The monomer–dimer gas on a three-dimensional net with coordination 2, 4 and 6

The infinite net has sites A, B, C and D in each cell (r₁,r₂,r₃). The bonds are A–B, A–C, A–C(0,−1,0), A–D(1,−1,0), B–B(0,0,1), B–C, C–C(0,0,1), C–D and their translates, where a bare letter means cell 0. Dimers cover bonds, no two sharing a site, with activity z = 1. Bound the pressure p = lim (ln Z)/N per site.

Bounds are rounded outwards (lower ones down, upper ones up). Gaps and percentages come from the printed numbers.

By Heilmann–Lieb the matching polynomial's roots are real, with squares x ≤ 4(6 − 1) = 20. So p is the mean of g(x) = ½ ln(1 + x), whose derivatives alternate in sign. By Godsil, ⟨xᵏ⟩ counts closed walks of length 2k on the tree of self-avoiding paths.

From A, the paths of 1, 2, … steps number 4, 14, 48, 152, 462, and the closed walks of 2, 4, … steps 4, 4² + 3 + 2×5 + 1 = 30, 4³ + 2×4×14 + 3² + 2×5² + 1² + 48 = 284, then 3010 and 33988.
From B, the paths of 1, 2, … steps number 4, 14, 48, 154, 480, and the closed walks of 2, 4, … steps 4, 4² + 3×3 + 5 = 30, 4³ + 2×4×14 + 3×3² + 5² + 48 = 276, then 2828 and 30960.
From C, the paths of 1, 2, … steps number 6, 20, 58, 182, 586, and the closed walks of 2, 4, … steps 6, 6² + 3×3 + 2×5 + 1 = 56, 6³ + 2×6×20 + 3×3² + 2×5² + 1² + 58 = 592, then 6660 and 77828.
From D, the paths of 1, 2, … steps number 2, 8, 32, 98, 302, and the closed walks of 2, 4, … steps 2, 2² + 3 + 5 = 12, 2³ + 2×2×8 + 3² + 5² + 32 = 106, then 1094 and 12190.
With one ring of 3 bonds per cell, the mean first departs from that on the tree of all non-reversing paths at k = 3: 316 − 6×1/4 = 629/2.

For k = 0, 1, …, the moments mₖ = ⟨xᵏ⟩ begin 1, 4, 32, 629/2, 3398, 77483/2, 914383/2, 11052161/2. The means of (20 − x)xᵏ begin 16, 48, 651/2, 2892, 58437/2, 635277/2.

A Gauss, Radau or Lobatto rule replaces the spectrum by a few weighted nodes with the same moments up to order K, fixing none, one or both ends of x's range as nodes. The others are the roots of a polynomial that is orthogonal under the weight which vanishes at those ends. The rule integrates a Hermite interpolant of g, whose remainder has one sign, so rules with a node at 0 give lower bounds and the others upper bounds.
K = 1: Lobatto gives (4/5) g(0) + (1/5) g(20), so p ≥ 0.304.
   Gauss gives g(4), so p ≤ 0.805.
K = 2: Radau gives (1/2) g(0) + (1/2) g(8), so p ≥ 0.549.
   Radau gives (16/17) g(3) + (1/17) g(20) ≈ 0.652 + 0.090, so p ≤ 0.742.
K = 3: Lobatto gives (484/1085) g(0) + 0.5355 g(217/32) + (13/705) g(20) ≈ 0 + 0.549 + 0.028, so p ≥ 0.577.
   Gauss, from the roots of 32x² − 373x + 468, gives 0.70784 g(1.4302) + 0.29216 g(10.226) ≈ 0.3143 + 0.3533, so p ≤ 0.668.
K = 4: Radau, from the roots of 104x² − 1568x + 4367, gives 0.3259 g(0) + 0.4775 g(3.686) + 0.1966 g(11.39) ≈ 0 + 0.369 + 0.247, so p ≥ 0.616.
   Radau, from the roots of 3872x² − 40864x + 43821, gives 0.6643 g(1.211) + 0.3302 g(9.342) + 0.005506 g(20) ≈ 0.264 + 0.386 + 0.008, so p ≤ 0.658.
K = 5: Lobatto, from the roots of 14607x² − 204952x + 509759, gives 0.3014 g(0) + 0.4703 g(3.231) + 0.2266 g(10.80) + 0.001652 g(20) ≈ 0 + 0.3392 + 0.2796 + 0.0025, so p ≥ 0.621.
   Gauss, from the roots of 8538x³ − 159280x² + 714650x − 446841, gives 0.53345 g(0.7436) + 0.32500 g(5.821) + 0.14155 g(12.09) ≈ 0.1483 + 0.3120 + 0.1820, so p ≤ 0.643.
K = 6: Radau, from the roots of 148947x³ − 3280620x² + 20035075x − 28872329, gives 0.2379 g(0) + 0.4142 g(2.086) + 0.2394 g(7.424) + 0.1085 g(12.52) ≈ 0 + 0.233 + 0.255 + 0.141, so p ≥ 0.629.
   Radau, from the roots of 6146053x³ − 108427880x² + 448695925x − 251157171, gives 0.5060 g(0.6615) + 0.3300 g(5.279) + 0.1635 g(11.70) + 0.0004730 g(20) ≈ 0.1285 + 0.3031 + 0.2078 + 0.0007, so p ≤ 0.641.

Gaps are relative to the last row's midpoint, p ≈ 0.634, and some odd K are skipped.
K | p ≥ | p ≤ | gap/p
6 | 0.629 | 0.641 | 1.9%
7 | 0.6310 | 0.6365 | 0.87%
8 | 0.6330 | 0.6360 | 0.47%
10 | 0.63392 | 0.63474 | 0.13%
12 | 0.63416 | 0.63441 | 0.039%
14 | 0.634236 | 0.634309 | 0.012%
These rules and 14 exact moments took 3 s. The Mayer series begins 2 − 8 + 629/12 − 1699/4 ≈ −378.3, with growing terms. At K = 8, knowing only x ≤ 40 gives p ≤ 0.6363, and having no ceiling p ≤ 0.6365, which multiply the gap by 1.1 and 1.2.

The covered share of the sites is ρ = ⟨zx/(1 + zx)⟩. Its derivatives in x alternate too, and the rules without the top node are Padé approximants. These are the first few.
ρ ≤ 4z/(1 + 4z) = 0.8000
ρ ≥ 4z/(1 + 8z) ≥ 0.4444
ρ ≤ (128z + 468z²)/(32 + 373z + 468z²) ≤ 0.6828
ρ ≥ (416z + 2944z²)/(104 + 1568z + 4367z²) ≥ 0.5563
ρ ≤ (34152z + 363904z² + 446841z³)/(8538 + 159280z + 714650z² + 446841z³) ≤ 0.6356
K = 14 gives 0.60873 ≤ ρ ≤ 0.60931. The Bethe approximation, which ignores rings, gives p ≈ 0.63504, and that lies 0.12% of p above the upper bound.